The best shape of cluster for the spinless t–V model on the Tasaki square lattice at n = 4/9

Spinless fermions move on an infinite two-dimensional lattice with sites A, B and C in each cell. Each cell's bonds, with the far end's cell offset in brackets, are of two types:
  α (base): A–A(1,0), A–A(0,1), with t = 1
  β (teeth): A–B, A–C, B–A(1,0), C–A(0,1), with t = 1.4
Coordination numbers are 8 for A, and 2 for B and C.

  H = Σ_bonds [−t T_ij + V n_i n_j],

with T_ij = c†_i c_j + h.c. and n_i = c†_i c_i. Here V = −1. There are n = 4/9 fermions per site, or 4/3 per cell, and e is the ground-state energy per site.

Which of these clusters of seven sites gives the highest lower bound on e? Sites are named by position, so B10 is site B of cell (1,0).
  (a) A01 C01 A11 A20 A21 A22 A31
  (b) A00 B00 A01 A11 A20 A21 C21
  (c) A00 A01 B01 C01 A10 C10 A20
  (d) A00 B00 A01 A10 B11 A20 A21
  (e) A01 B01 C01 A02 B02 A10 A11
  (f) A01 B01 A10 C10 A11 B11 C11
  (g) A01 B01 C01 A02 A10 C10 A11
  (h) A01 B01 A10 C10 A11 B11 A21
  (i) A00 B00 C00 A01 B01 A10 A11

Bounds are rounded outwards (lower ones down, upper ones up). Gaps come from the printed numbers.

Averaging a ground state over the lattice's symmetries keeps its energy and gives equivalent terms equal means. The equivalent sites are B ~ C. So if a cluster operator h has the same total coefficient, for each type of term, as one cell of H − μ Σ n_i, then 3e − (4/3)μ = ⟨h⟩, which is at least the lowest level λ of h over all sectors of particle number. Each bound has its own best μ, and a cluster's means refer to a mixture of the lowest states of h with the right density. A cell has two α bonds and four β bonds, so with the sites numbered as listed, equal weights are:
cluster | bonds | shape | weight of a bond (α, β) | of a site (A, B)
(a) | α 13 35 45 56 57, β 12 | tree | 2/5, 4 | 1/6, 2
(b) | α 13 34 46 56, β 12 67 | tree | 1/2, 2 | 1/5, 1
(c) | α 12 15 57, β 23 24 56 | tree | 2/3, 4/3 | 1/4, 2/3
(d) | α 13 14 46 67, β 12 24 57 | triangle, four dangling sites | 1/2, 4/3 | 1/5, 1
(e) | α 14 17 67, β 12 13 27 34 45 | two triangles, two dangling sites | 2/3, 4/5 | 1/4, 2/3
(f) | α 15 35, β 12 25 34 45 56 57 | two triangles, two dangling sites | 1, 2/3 | 1/3, 1/2
(g) | α 14 17 57, β 12 13 27 34 56 67 | three triangles | 2/3, 2/3 | 1/4, 2/3
(h) | α 15 35 57, β 12 25 34 45 56 67 | three triangles | 2/3, 2/3 | 1/4, 2/3
(i) | α 14 16 47 67, β 12 13 26 34 45 57 | three triangles, 4-ring | 1/2, 2/3 | 1/4, 2/3

Upper bounds come from trial states. Uncorrelated sites, filled at random, have energy −32/81. A Hartree–Fock state in a tripled cell (densities that differ by up to 0.48 on equivalent sites) gives e ≤ −1.4106. Separate strips holding 8/9 of the bonds, in matrix-product states of bond dimension 50, give e ≤ −1.3749. Large domains of trial states with densities 1/3 and 2/3 give e ≤ −1.4202. A gap is the distance from a lower bound to −1.4202, relative to the energy −32/81 + 1.4202 ≈ 1.0251 gained over the uncorrelated sites.

Each bound is at its best μ. N lists the particle numbers in one optimal mixture, with uncertified probabilities.
cluster | equal weights | optimized weights | gap | N | seconds
(a) | −2.3135 | −2.1782 | 74% | 1 (0.06), 2 (0.04), 3 (0.08), 4 (0.20), 5 (0.61), 6 (0.01) | 0.1
(b) | −2.2043 | −2.1318 | 69% | 2 (0.089), 3 (0.047), 4 (0.650), 5 (0.210), others (0.004) | 0.2
(c) | −1.9837 | −1.8547 | 42% | 2 (0.134), 3 (0.352), 4 (0.243), 5 (0.271) | 0.2
(d) | −1.9996 | −1.7254 | 30% | 2 (0.076), 3 (0.735), 4 (0.098), 5 (0.024), 7 (0.067) | 0.2
(e) | −1.7679 | −1.6772 | 25% | 2 (0.005), 3 (0.472), 4 (0.521), others (0.002) | 0.3
(f) | −1.6418 | −1.5256 | 10% | 2 (0.26), 3 (0.53), 6 (0.21) | 0.1
(g) | −1.6904 | −1.6693 | 24% | 3 (0.52), 4 (0.48) | 0.1
(h) | −1.6796 | −1.5885 | 16% | 3 (0.39), 4 (0.55), 6 (0.06) | 0.1
(i) | −1.6979 | −1.6630 | 24% | 3 (0.68), 4 (0.17), 5 (0.15) | 0.2

Cluster (f) is best either way. More bonds do not settle it: (i) has 10, against 8 in (f). Reweighting helps (d) most, by 0.2742.

The weights of (a), at μ = −2.08, round to
  h = −2 T_13 − 5.6 T_12 − 2 n_1 n_3 − 4 n_1 n_2 + 1.03 n_1 + 1.05 n_3 + 4.16 n_2.
With 0, 1, 2, … fermions the lowest levels are about 0.00, −3.761, −3.761, −3.761, −3.761, −3.761, −3.761, 0.24. The proved minimum gives e ≥ [−3.7615 − 2.08 × 4/3]/3 ≥ −2.1783. A separate certificate, not shown, has less rounded coefficients, and its own minimum over all particle numbers gives −2.1782.

The weights of (h), at μ = −1.4, round to
  h = −2(T_15 + T_35 + T_57)/3 − 0.42(T_12 + T_34 + T_67)/3 − 5.18(T_25 + T_45 + T_56)/3 − 2(n_1 n_5 + n_3 n_5 + n_5 n_7)/3 − 0.48(n_1 n_2 + n_3 n_4 + n_6 n_7)/3 − 3.52(n_2 n_5 + n_4 n_5 + n_5 n_6)/3 + 1.26(n_1 + n_3 + n_7)/3 + 0.14 n_5 + 2.8(n_2 + n_4 + n_6)/3.
The levels are about 0.00, −2.78, −2.82, −2.899, −2.899, −2.876, −2.899, −1.80. The proved minimum gives e ≥ [−2.8993 − 1.4 × 4/3]/3 ≥ −1.5887. A separate certificate with less rounded coefficients gives −1.5885.

For (f), at μ = −1.45, h is the sum over rows of the coefficient times the average of the operators.
operators | equal share | mean at equal shares (uncertified) | optimized coefficient, rounded
T_ij on β bonds, total −5.6:
  T_12, T_34 | 1/3 | 0.87 | −0.41
  T_25, T_45 | 1/3 | 0.28 | −2.73
  T_56, T_57 | 1/3 | 0.54 | −2.46
n_i n_j on β bonds, total −4:
  n_1 n_2, n_3 n_4 | 1/3 | 0.002 | −0.84
  n_2 n_5, n_4 n_5 | 1/3 | 0.21 | −1.79
  n_5 n_6, n_5 n_7 | 1/3 | 0.20 | −1.37
n_i on A, total 1.45:
  n_1, n_3 | 2/3 | 0.54 | 1.38
  n_5 | 1/3 | 0.68 | 0.07
n_i on B and C, total 2.9:
  n_2, n_4 | 1/2 | 0.35 | 1.86
  n_6, n_7 | 1/2 | 0.40 | 1.04
The terms that leave no choice add −2(T_15 + T_35)/2 − 2(n_1 n_5 + n_3 n_5)/2.
The levels are about 0.00, −2.636, −2.644, −2.644, −2.609, −2.612, −2.640, −1.65. The proved minimum gives e ≥ [−2.6442 − 1.45 × 4/3]/3 ≥ −1.5259. A separate certificate with less rounded coefficients gives −1.5256. Equal weights let ⟨T_12⟩ exceed ⟨T_25⟩ by 0.59, and the optimum brings both to about 0.41.

The gap 0.1054 of (f) splits among the terms of H by the difference of their uncertified means:
term | coefficient per site | mean in the bound | in the best trial state | part of the gap
T_ij on α bonds | −2/3 | 0.27575 | 0.12195 | 0.1025
T_ij on β bonds | −28/15 | 0.40919 | 0.40495 | 0.0079
n_i n_j on α bonds | −2/3 | 0.47349 | 0.48295 | −0.0063
n_i n_j on β bonds | −4/3 | 0.19667 | 0.19578 | 0.0012
These approximate parts add up to 0.1053.

Two shapes can share H, each adding its own λ. Pairing (f) with (a), (b), (c), (d), (e), (g), (h) or (i) gains nothing at this precision.

Result: −1.5256 ≤ e ≤ −1.4202, a gap of 10%. The lower bound comes from the separate certificate for cluster (f).

With V tripled, the optimized bounds become (a) −3.2350, (b) −3.2247, (c) −3.1072, (d) −3.0475, (e) −3.0056, (f) −2.9454, (g) −3.0048, (h) −2.9748 and (i) −3.0029, so the lead is unchanged.